A waveguide of width 3 with two bulges

x | 0 | 2 | 4 | 7 | 10 | 12 | 15 | 18 | 22 | 25 | 27 | 31
ceiling | 3 | 4 | 2 | 5 | 6 | 6 | 2 | 1 | 0 | 0 | −2 | 1
floor | 0 | 1 | 0 | 0 | 1 | 1 | −1 | −2 | −4 | −4 | −3 | −2

Two hard walls run straight between these heights, and level beyond them. Bound the eigenvalues λₙ of −∇² below the continuum.

Bounds are rounded outwards (lower ones down, upper ones up), and all levels with the potential V are rounded down. Gaps and percentages come from the printed numbers.

The continuum's edge is π²/9 = 1.096623. A cross-section of width w costs at least V = π²/w², so the lowest level of −f″ + Vf is a lower bound. Trial states f(x) times the local transverse ground state instead see W = V + (π²(a² + ab + b²)/3 + (a − b)²/4)/w², where a and b are the floor's and ceiling's slopes. So every level of −f″ + Wf is an upper bound (Born–Huang).

x | w | a, b | Ww²
0 to 2 | 3 | 1/2, 1/2 | 5π²/4 = 12.34
2 to 4 | 3 to 2 | −1/2, −1 | 19π²/12 + 1/16 = 15.69
4 to 7 | 2 to 5 | 0, 1 | 4π²/3 + 1/4 = 13.41
7 to 10 | 5 | 1/3, 1/3 | 10π²/9 = 10.97
10 to 12 | 5 | 0, 0 | π² = 9.870
12 to 15 | 5 to 3 | −2/3, −4/3 | 55π²/27 + 1/9 = 20.22
15 to 18 | 3 | −1/3, −1/3 | 10π²/9 = 10.97
18 to 22 | 3 to 4 | −1/2, −1/4 | 55π²/48 + 1/64 = 11.32
22 to 25 | 4 | 0, 0 | π² = 9.870
25 to 27 | 4 to 1 | 1/2, −1 | 5π²/4 + 9/16 = 12.90
27 to 31 | 1 to 3 | 1/4, 3/4 | 61π²/48 + 1/16 = 12.61

At the energy edge − κ², the solution that decays on the left starts with f′/f = κ. By Sturm, a level lies lower exactly if f has a node or ends with f′/f < −κ. In unit steps, integrate with each step's least V at κ = 0.79, and with its largest W at κ = 0.7. The integration carries unrounded values.

to x | w there | least V | f′/f | largest W | f′/f
1 | 3 | 1.097 | 0.790 | 1.371 | 0.841
2 | 3 | 1.097 | 0.790 | 1.371 | 0.868
3 | 5/2 | 1.097 | 0.790 | 2.510 | 1.341
4 | 2 | 1.579 | 1.016 | 3.922 | 1.806
5 | 3 | 1.097 | 0.832 | 3.352 | 1.662
6 | 4 | 0.617 | 0.540 | 1.490 | 1.023
7 | 5 | 0.395 | 0.296 | 0.838 | 0.635
8 | 5 | 0.395 | 0.166 | 0.439 | 0.273
9 | 5 | 0.395 | 0.074 | 0.439 | 0.074
10 | 5 | 0.395 | −0.006 | 0.439 | −0.097
11 | 5 | 0.395 | −0.086 | 0.395 | −0.363
12 | 5 | 0.395 | −0.182 | 0.395 | −0.971
13 | 13/3 | 0.395 | −0.322 | 1.077 | −3.572
14 | 11/3 | 0.526 | −0.395 | 1.504 | node
15 | 3 | 0.734 | −0.242 | 2.246 | –
16 | 3 | 1.097 | 0.349 | 1.218 | –
17 | 3 | 1.097 | 0.673 | 1.218 | –
18 | 3 | 1.097 | 0.764 | 1.218 | –
19 | 13/4 | 0.934 | 0.700 | 1.258 | –
20 | 7/2 | 0.806 | 0.613 | 1.072 | –
21 | 15/4 | 0.702 | 0.526 | 0.924 | –
22 | 4 | 0.617 | 0.442 | 0.805 | –
23 | 4 | 0.617 | 0.408 | 0.617 | –
24 | 4 | 0.617 | 0.393 | 0.617 | –
25 | 4 | 0.617 | 0.386 | 0.617 | –
26 | 5/2 | 0.617 | 0.383 | 2.064 | –
27 | 1 | 1.579 | 0.939 | 12.900 | –
28 | 3/2 | 4.386 | 1.952 | 12.605 | –
29 | 2 | 2.467 | 1.440 | 5.602 | –
30 | 5/2 | 1.579 | 1.093 | 3.151 | –
31 | 3 | 1.097 | 0.844 | 2.017 | –

The first ends above −0.79 with no node, so no level is below 0.4725. The second has a node, so λ₁ ≤ 0.6067. These and finer steps give these levels, where with V only the first is a bound:

step | levels with V | with W
1 | 0.4784, 0.7104, 0.7480, 1.0109, 1.0783 | 0.5944, 0.8836, 1.0585
1/4 | 0.4915, 0.7539, 0.7734, 1.0679 | 0.5769, 0.8434, 0.9899
1/32 | 0.4958, 0.7677, 0.7820, 1.0841 | 0.5727, 0.8340, 0.9731

Cutting off a lead 1.5 widths down with a Robin wall of coefficient κ leaves a tail that costs at least its threshold minus κ². So λₙ is at least the smaller of that and the cut region's n-th level, which finite elements bound by Lehmann–Goerisch. The same functions, with tails that decay at the rate κ, give upper bounds. Binding is the edge minus the upper bound.

n | κ | lower | upper | binding/edge | gap/binding
1 | 0.7333 | 0.558683 | 0.558684 | 49.1% | 0.00019%
2 | 0.5218 | 0.824191 | 0.824193 | 24.8% | 0.00073%
3 | 0.4118 | 0.927005 | 0.927007 | 15.5% | 0.0012%

Neumann cuts at x = 0 and 31 leave level 4 at or above 1.206, so exactly three levels lie below the edge. Of the binding energies of the first three, in steps of 1/32, V gives 112%, 121% and 185%, and W gives 97%, 96% and 73%. The stepped V also has one spurious level.